The mixture A₁₀B₅ in a one-dimensional trap, with Gaussian forces

Ten bosons A of mass 1 and five bosons B of mass 1 move in ℝ, each with p²/2m + ½mx² (ħ = ω = 1). A pair at distance r has V = 0 for AA, V = 0.1 exp(−r²) for AB and V = −0.2 exp(−r²) for BB. E is the ground-state energy.

Bounds, including those on the pairs' levels, are rounded outwards (lower ones down, upper ones up). The gap and percentages come from the printed numbers.

The total mass is 10 + 5 = 15. Post's identity makes H − 1/2 a sum of pair terms ½wp² + ½kr² + V, with k = mm′/15 and w = (m + m′)²/(15mm′). Bazley's projection certifies their levels.
pair | number | k | w | √(wk) | first order | level ≥
AA | 45 | 1/15 | 4/15 | 0.1333 | 0.0667 + 0 | 0.0666
AB | 50 | 1/15 | 4/15 | 0.1333 | 0.0667 + 0.0577 | 0.1206
BB | 10 | 1/15 | 4/15 | 0.1333 | 0.0667 − 0.1155 | −0.0603
So E ≥ 0.5 + 45 × 0.0666 + 50 × 0.1206 − 10 × 0.0603 = 8.9240.

The internal kinetic energy of A₁₀ and B₅ can be reshared, since any normalized mix of pᵢ − P/N, pⱼ − P′/N′ and two species' relative momentum is conjugate to r, with P and P′ their total momenta. A share s from N bosons of total mass M gives like pairs w = 4s/M, and n unlike pairs √w = Σ√(s(N − 1)²/Mn) + √((M + M′)²/15MM′n). A gives 0.8 (was 2/3) to AA and 0.2 (was 1/3) to AB; B gives 0.32 (was 2/3) to AB and 0.68 (was 1/3) to BB (0.27 s to optimize).
pair | w, rounded down | √(wk) | first order | level ≥
AA | 0.8 × 2/5 ≥ 0.32000 | 0.14606 | 0.0730 + 0 | 0.0730
AB | [√(0.2 × 81/500) + √(0.32 × 8/125) + √(3/500)]² ≥ 0.16045 | 0.1034 | 0.0517 + 0.0626 | 0.1096
BB | 0.68 × 4/5 ≥ 0.54400 | 0.1904 | 0.0952 − 0.1018 | −0.0155
Now E ≥ 0.5 + 45 × 0.0730 + 50 × 0.1096 − 10 × 0.0155 = 9.1100.

From above take exp(−½Σar²), with a = 0.068 for AA, 0.046 for AB and 0.11 for BB. A pair has ⟨r²⟩ = (1/2)R and ⟨exp(−r²)⟩ = (1 + R)^(−1/2), where R is its resistance in a network of conductances a. Modes within A have stiffness 10 × 0.068 + 5 × 0.046 = 0.91 and within B have stiffness 10 × 0.046 + 5 × 0.11 = 1.01. Energies are rounded up.
pair | R | (1/4)a(1/m + 1/m′) | (1/4)kR | ⟨V⟩ | all such pairs
AA | 2/0.91 ≈ 2.197802 | 0.034000 | 0.036631 | 0 | 3.178395
AB | (9/10)/0.91 + (4/5)/1.01 + 1/2.300 ≈ 2.2159 | 0.023000 | 0.036932 | 0.055764 | 5.784800
BB | 2/1.01 ≈ 1.9802 | 0.055000 | 0.033004 | −0.115853 | −0.278490
With the centre of mass, E ≤ 9.1848.

So 9.1100 ≤ E ≤ 9.1848. The gap 0.0748 is 1.9% of the trial state's Σ|⟨V⟩| = 3.95, and resharing closed 71% of Post's. Gaussians of the unrounded widths overshoot the reshared levels by totals of 0.0014 for AA, 0.0599 for AB and 0.0133 for BB, leaving 0.0002 for the trial state's extra kinetic energy and rounding. Repulsion wins, as E is above the free 7.5.

Changing only AB gives:
V for AB | A's share to AB | Post | reshared | upper
−0.1 exp(−r²) | 0.46 | 3.184 | 3.240 | 3.280
0.05 exp(−r²) | 0.26 | 7.624 | 7.739 | 7.767
0.2 exp(−r²) | 0.19 | 11.204 | 11.428 | 11.882